Consistent marginals for the spin-(3/2, ½) Kitaev–Heisenberg bond-alternating chain with a staggered field along z

Each cell n ∈ ℤ has spins aₙ and bₙ of lengths 3/2 and ½ (ħ = 1), and

H = Σₙ [aₙ·bₙ − 2 (aˣₙbˣₙ + bᶻₙaᶻₙ₊₁) + 1.5 bₙ·aₙ₊₁ + 0.25 aᶻₙ − 0.25 bᶻₙ].

Bound the ground-state energy per cell, e, by requiring a cluster's density matrix to look translation invariant.

Gaps and percentages come from the printed, rounded numbers, unless stated otherwise.

On the consecutive sites a₁, b₁, a₂, b₂, a₃ (written a₁…a₃), sharing each term equally among its copies gives

K = (1/2) (a₁·b₁ + a₂·b₂) − aˣ₁bˣ₁ − aˣ₂bˣ₂ + (3/4) (b₁·a₂ + b₂·a₃) − bᶻ₁aᶻ₂ − bᶻ₂aᶻ₃ + (1/12) (aᶻ₁ + aᶻ₂ + aᶻ₃) − (1/8) (bᶻ₁ + bᶻ₂),

whose translates add up to H. The sectors of K begin at −2.068 for even parity of the number of steps down from all spins up and −2.0748 for odd. So e ≥ −2.0748 (bounds are verified and rounded outwards). Averaged over translations, the true state has the same reduced density matrix (marginal) on a₁b₁a₂ and a₂b₂a₃, and minimizing ⟨K⟩ under that condition raises the bound to −2.0460. To see what matters, each row below requires one more operator to have the same mean on all its copies in the cluster. Each was picked for its gain and simplicity, from up to 13 tried at that step.

operator | copies' means in the previous optimal density matrix | e ≥ | part of the full gain so far | lost if only this row is dropped (from unrounded values)
aᶻₙ | −1.07, −0.17, −0.46 | −2.0543 | 71% | 36%
(aᶻₙ)² | 0.69, 0.78, 0.70 | −2.0517 | 80% | 6%
aᶻₙaᶻₙ₊₁ | 0.397, 0.331 | −2.0499 | 86% | 8%
bₙ·aₙ₊₁ | −1.034, −1.073 | −2.0490 | 90% | 0.9%
(aᶻₙ)³bᶻₙ | 0.030, 0.001 | −2.0487 | 91% | 2%
bᶻₙaᶻₙ₊₁ | −0.183, −0.180 | −2.0486 | 91% | 0.7%
bᶻₙ | 0.072, 0.075 | −2.0484 | 92% | 0.5%

The multipliers of these conditions add terms that cancel between translates. Rounded, they give the certificate

K′ = 0.5 a₁·b₁ + 0.5 a₂·b₂ − aˣ₁bˣ₁ − aˣ₂bˣ₂ + 1.11 b₁·a₂ + 0.39 b₂·a₃ − 1.6 bᶻ₁aᶻ₂ − 0.4 bᶻ₂aᶻ₃ + 0.01 aᶻ₁ + 0.19 aᶻ₂ + 0.05 aᶻ₃ − 0.25 bᶻ₁ − 0.04 (aᶻ₁)² + 0.02 (aᶻ₂)² + 0.02 (aᶻ₃)² + 0.05 aᶻ₁aᶻ₂ − 0.05 aᶻ₂aᶻ₃ + 0.03 (aᶻ₁)³bᶻ₁ − 0.03 (aᶻ₂)³bᶻ₂.

The sectors of K′ begin at −2.04865 for even parity and −2.04785 for odd. So e ≥ −2.0487. The last row's −2.0484 uses the multipliers before rounding, and the full −2.0460 uses all the conditions, in separate certificates.

Matrix-product states of bond dimension χ give e ≤ −2.008 (χ = 2), −2.018 (χ = 4), −2.019 (χ = 8) and −2.020 (χ = 16 to 32). The best product state found has −1.9233, so the correlation energy is about 0.0967. The table's three lower bounds impose no condition, equal means for the terms of H, and equal marginals. The gap from the third to −2.020 is given relative to the correlation energy.

best cluster tried of each length | states | no condition | terms of H | marginals | gap | time
a₁b₁a₂ | 32 | −2.118 | −2.082 | −2.082 | 64% | 0.02 s
a₁…b₂ | 64 | −2.129 | −2.082 | −2.082 | 64% | 0.03 s
a₁…a₃ | 256 | −2.0748 | −2.051 | −2.0460 | 27% | 0.4 s
b₁…a₄ | 512 | −2.054 | −2.043 | −2.042 | 23% | 3 s

Hence −2.042 ≤ e ≤ −2.020. The lower bound comes from the marginals on b₁…a₄, by a separate certificate that is not printed. On b₁…a₄, operators outside H close 4% of the gap left at −2.043.

uncertified mean (a selection) | optimum on 5 spins | on 6 | trial state
aₙ·bₙ | 0.005 | 0.001 | 0.145
aˣₙbˣₙ | 0.361 | 0.358 | 0.426
bₙ·aₙ₊₁ | −1.046 | −1.043 | −1.024
bᶻₙaᶻₙ₊₁ | −0.179 | −0.177 | −0.169
aᶻₙ | −0.396 | −0.388 | −0.391
bᶻₙ | 0.073 | 0.073 | 0.073
(aᶻₙ)² | 0.723 | 0.727 | 0.748
aᶻₙaᶻₙ₊₁ | 0.336 | 0.322 | 0.277

The optimum has entropy 0.91 bits on a₁…a₃ but 1.81 on a₁b₁a₂, a drop that no translation-invariant state can have. On b₁…a₄ the drop is 0.74 bits.

With coefficient g on O = −aᶻₙ + bᶻₙ, equal marginals within a₁…a₃ and freshly optimized trial states with χ ≤ 16 give:

g | e ≥ | e ≤ | product state | gap | ⟨O⟩ at the optimum | in the trial state
−0.125 | −2.003 | −1.976 | −1.887 | 30% | 0.234 | 0.233
−0.25 | −2.0460 | −2.020 | −1.9233 | 27% | 0.469 | 0.465
−0.375 | −2.120 | −2.092 | −1.983 | 26% | 0.703 | 0.699
−0.5 | −2.223 | −2.195 | −2.065 | 22% | 0.949 | 0.945
−0.75 | −2.517 | −2.496 | −2.291 | 10% | 1.380 | 1.423